Nucleation of superconductivity in a film in a uniform magnetic field

The linearized Ginzburg–Landau operator H = −∂²/∂x² + (−i∂/∂y − A(x))² acts in the continuum strip, with ∂ψ/∂x = 0 at x = 0 and ∂ψ/∂x = 0 at x = 2. The field B = A′ is 1 for 0 < x < 2, and A(0) = 0. Enclose E, the bottom of the spectrum.

Bounds are rounded outwards (lower ones down, upper ones up), and the least values of G and the parabolas' minima are rounded down. Gaps come from the printed numbers.

Here A = x. For ψ = e^(iky)f(x), the potential for f is (A − k)², with lowest level E(k).

From above, take f = 15 + 2x − x² on 0 < x < 2.
x | ∫f² | ∫f′² | ∫Af² | ∫A²f²
0 to 2 | 7366/15 | 8/3 | 7366/15 | 68168/105
The best k is ⟨A⟩ ≈ 1.0000, with energy 0.0054 + 1.3221 − 1.0000, so E ≤ 0.328.

At k = 1, for any continuous F, expanding ∫(f′ + Ff)² ≥ 0 bounds E(k) by the least of G = F′ − F² + (A − 1)².
x | F | G | least
0 to 0.25 | −0.36x | 0.64 − 2x + 0.8704x² | 0.194
0.25 to 0.5 | −0.08 − 0.04x | 0.9536 − 2.0064x + 0.9984x² | 0.200
0.5 to 0.75 | −0.18 + 0.16x | 1.1276 − 1.9424x + 0.9744x² | 0.218
0.75 to 1 | −0.21 + 0.2x | 1.1559 − 1.916x + 0.96x² | 0.199
1 to 1.25 | −0.21 + 0.2x | 1.1559 − 1.916x + 0.96x² | 0.199
1.25 to 1.5 | −0.16 + 0.16x | 1.1344 − 1.9488x + 0.9744x² | 0.220
1.5 to 1.75 | 0.14 − 0.04x | 0.9404 − 1.9888x + 0.9984x² | 0.203
1.75 to 2 | 0.7 − 0.36x | 0.15 − 1.496x + 0.8704x² | 0.197
The boundary terms have the right sign, as F(0) = 0 ≥ 0 and F(2) = −0.02 ≤ 0, so E(1) ≥ 0.194, against an uncertified estimate of 0.325.

A ranges from 0 to 2, and beyond those k the potential only rises. In between, E(k) − k² is a minimum of functions linear in k, so it's concave and lies above its chords. Fine step potentials bound E(k) at each node:
k | E(k) ≥ | parabola below E back to the last node (rounded) | its minimum
0 | 0.908 | – | –
0.8 | 0.346 | k² − 1.5025k + 0.9080 | 0.343 at 0.75
0.95 | 0.326 | k² − 1.8833k + 1.2127 | 0.325 at 0.94
1 | 0.324 | k² − 1.9900k + 1.3140 | 0.323 at 0.995
1.05 | 0.326 | k² − 2.0100k + 1.3340 | 0.323 at 1.005
1.2 | 0.346 | k² − 2.1167k + 1.4460 | 0.325 at 1.06
2 | 0.908 | k² − 2.4975k + 1.9030 | 0.343 at 1.25
The weakest stretch, 0.95 to 1, gives E ≥ 0.323.

Finite elements at k = 1 give E ≤ 0.324972. Adding nodes where the bound is weakest, with each E(k) bounded to five places:
nodes | weakest k | lower | gap/max abs(B) | seconds
2 | 1.00 | −0.10 | 0.42 | 0.06
4 | 1.21 | 0.281 | 0.044 | 0.07
7 | 0.99 | 0.32477 | 2.0e-4 | 0.1
9 | 1.00 | 0.324903 | 6.9e-5 | 0.2
With 9 nodes, the parabolas stay above the unrounded upper bound outside [0.95, 1.05], so any minimizing k lies there.

At k = 1, ⟨x⟩ ≈ 1.00, ⟨(A − k)²⟩ ≈ 0.317 and E″ ≈ 1.1 (uncertified). The commutator bound H ≥ B ≥ 1 is false here, as it omits a boundary term.